Casimir bounds for a Heisenberg magnet in a field on an infinite decorated chain of three sites per cell

Site i has spin sᵢ and spin vector Sᵢ (ħ = 1). H is the sum of h over all shifts of the site numbers by multiples of 3. Enclose the ground-state energy per cell, e₀, for
  h = S₁·S₂ + S₁·S₅ + S₂·S₃ + S₂·S₅ + S₃·S₄ + S₃·S₅ − 5(S₁ᶻ + S₂ᶻ + S₃ᶻ), with all spins 1

Bounds are rounded outwards (lower ones down, upper ones up). Percentages come from the rounded numbers as printed.

Giving each term its own lowest eigenvalue, e₀ ≥ −27. Larger blocks can do better, and the addition of angular momenta solves some of them. Translates of a term count as the same term.

If the spins of two groups of sites add up to p ≥ q, the scalar product of their spin vectors is at least −q(p + 1). Two groups of sites whose spins add up to p and q have, at total spin S, a scalar product of at least [S(S+1) − p(p+1) − q(q+1)]/2. When a block's field μ equals one of its allowed values of S, S(S+1)/2 − μS is least there. Allowing single bonds to take shares of the field, write h as the sum of the left sides in
  (1/4)(−S₃·S₄) ≥ −1/4
  (5/4)[S₄·S₃ − 2(S₃ + S₄)ᶻ] ≥ (5/4)[(6 − 2·2)/2 − 4] = −15/4
  S₁·S₂ − (S₁ + S₂)ᶻ ≥ (2 − 2·2)/2 − 1 = −2
  (1/2)[S₁·S₅ − (S₁ + S₅)ᶻ] ≥ (1/2)[(2 − 2·2)/2 − 1] = −1
  (1/2)[S₁·S₅ − 2(S₁ + S₅)ᶻ] ≥ (1/2)[(6 − 2·2)/2 − 4] = −3/2
  S₅·S₂ ≥ −1·2 = −2
  S₅·S₃ − (S₃ + S₅)ᶻ ≥ −2
  (1/2)[S₂·S₃ − (S₂ + S₃)ᶻ] ≥ −1
  (1/2)[S₂·S₃ − 2(S₂ + S₃)ᶻ] ≥ −3/2
The shared terms add up: −1/4 + 5/4 = 1 for S₃·S₄; −(5/4)·2 − 1 − 1/2 − (1/2)·2 = −5 for S₁ᶻ, S₃ᶻ; −1 − 1/2 − (1/2)·2 − 1 − 1/2 − (1/2)·2 = −5 for S₂ᶻ; 1/2 + 1/2 = 1 for S₁·S₅, S₂·S₃. So e₀ ≥ −15.

Allowing stars (a site with some of its neighbours), write h as the sum of the left sides in
  (1/2)[S₄·S₃ − (S₃ + S₄)ᶻ] ≥ −1
  (1/2)[S₄·S₃ − 2(S₃ + S₄)ᶻ] ≥ −3/2
  (3/4)[S₅·S₂ − (S₂ + S₅)ᶻ] ≥ (3/4)[(2 − 2·2)/2 − 1] = −3/2
  (7/8)[S₅·(S₁ + S₄) − 2(S₁ + S₄ + S₅)ᶻ] ≥ (7/8)[(6 − 2 − 6)/2 − 4] = −35/8
  (7/8)[S₅·(S₃ + S₆) − 2(S₃ + S₅ + S₆)ᶻ] ≥ −35/8
  (1/8)S₅·(S₁ + S₂ + S₃ + S₄ + S₆ + S₈) ≥ −(1/8)·1·7 = −7/8
Here 1/2 + 1/2 = 1 for S₃·S₄; −1/2 − (1/2)·2 − (7/8)·4 = −5 for S₁ᶻ, S₃ᶻ; 3/4 + (1/8)·2 = 1 for S₂·S₅; −(3/4)·2 − (7/8)·2 − (7/8)·2 = −5 for S₂ᶻ; 7/8 + 1/8 = 1 for S₁·S₅, S₁·S₂, S₃·S₅, S₂·S₃. So e₀ ≥ −109/8 = −13.625.

Over all pairs of a group with total spin S, Σ Sᵢ·Sⱼ = [S(S+1) − Σ sᵢ(sᵢ+1)]/2. Allowing fully connected groups, write h as the sum of the left sides in
  (3/4)[S₄·S₃ − 2(S₃ + S₄)ᶻ] ≥ (3/4)[(6 − 2·2)/2 − 4] = −9/4
  (1/4)[S₅·(S₁ + S₃ + S₆) − 3(S₁ + S₃ + S₅ + S₆)ᶻ] ≥ (1/4)[(12 − 2 − 12)/2 − 9] = −5/2
  (1/4)[S₅·(S₁ + S₄ + S₆) − 3(S₁ + S₄ + S₅ + S₆)ᶻ] ≥ −5/2
  (1/4)[S₁·S₂ + S₁·S₅ + S₂·S₅ − (S₁ + S₂ + S₅)ᶻ] ≥ (1/4)[(2 − 3·2)/2 − 1] = −3/4
  (1/4)[S₁·S₂ + S₁·S₅ + S₂·S₅ − 2(S₁ + S₂ + S₅)ᶻ] ≥ (1/4)[(6 − 3·2)/2 − 4] = −1
  (1/4)[S₂·S₃ + S₂·S₅ + S₃·S₅ − (S₂ + S₃ + S₅)ᶻ] ≥ −3/4
  (1/4)[S₂·S₃ + S₂·S₅ + S₃·S₅ − 2(S₂ + S₃ + S₅)ᶻ] ≥ −1
  (1/4)[S₃·S₄ + S₃·S₅ + S₄·S₅ − 2(S₃ + S₄ + S₅)ᶻ] ≥ −1
Here 3/4 + 1/4 = 1 for S₃·S₄; −(3/4)·2 − (1/4)·3 − (1/4)·6 − 1/4 − (1/4)·2 − (1/4)·2 = −5 for S₁ᶻ; −(3/4)·2 − (1/4)·6 − (1/4)·3 − 1/4 − (1/4)·2 − (1/4)·2 = −5 for S₃ᶻ; 1/4 + 1/4 + 1/4 + 1/4 = 1 for S₁·S₅, S₃·S₅, S₂·S₃, S₁·S₂, S₂·S₅; −(1/4)·3 − (1/4)·3 − (1/4)·2 − (1/4)·4 − (1/4)·2 − (1/4)·4 − (1/4)·2 = −5 for S₂ᶻ. So e₀ ≥ −47/4 = −11.75. Allowing bipartite blocks (two groups with every bond between them) gains nothing.

For an upper bound, take the state, repeated every six sites, with
  S₄ + S₅ + S₆ + S₉ (spin 4) and S₈ coupled to spin 3 up, with scalar product −5 and ⟨S₄ᶻ⟩ = ⟨S₅ᶻ⟩ = ⟨S₆ᶻ⟩ = ⟨S₉ᶻ⟩ = 15/16, ⟨S₈ᶻ⟩ = −3/4
  S₁ᶻ = 1
In a group of sites at its largest spin p, Sᵢ acts as sᵢ/p times the group's spin, and an inner bond gives sᵢsⱼ. The moments follow from a rule: if spins p and q are coupled to total spin S with Sᶻ = S, the first has the mean z component [S(S+1) + p(p+1) − q(q+1)]/(2S + 2). A bond between separate factors of the state gives ⟨Sᵢᶻ⟩⟨Sⱼᶻ⟩. Two cells give e₀ ≤ [−3/4 + 15/16 − 5/4 + (−3/4)·(15/16) + (15/16)·(15/16) + (15/16)·(15/16) + 1 − 5/4 + 1 − 5/4 + 15/16 − 5/4 − 5·4]/2 = −2665/256 ≤ −10.4101.

Hence −11.75 ≤ e₀ ≤ −10.4101, a gap of 13% of the trial energy's depth below the spectrum's mean (at 0).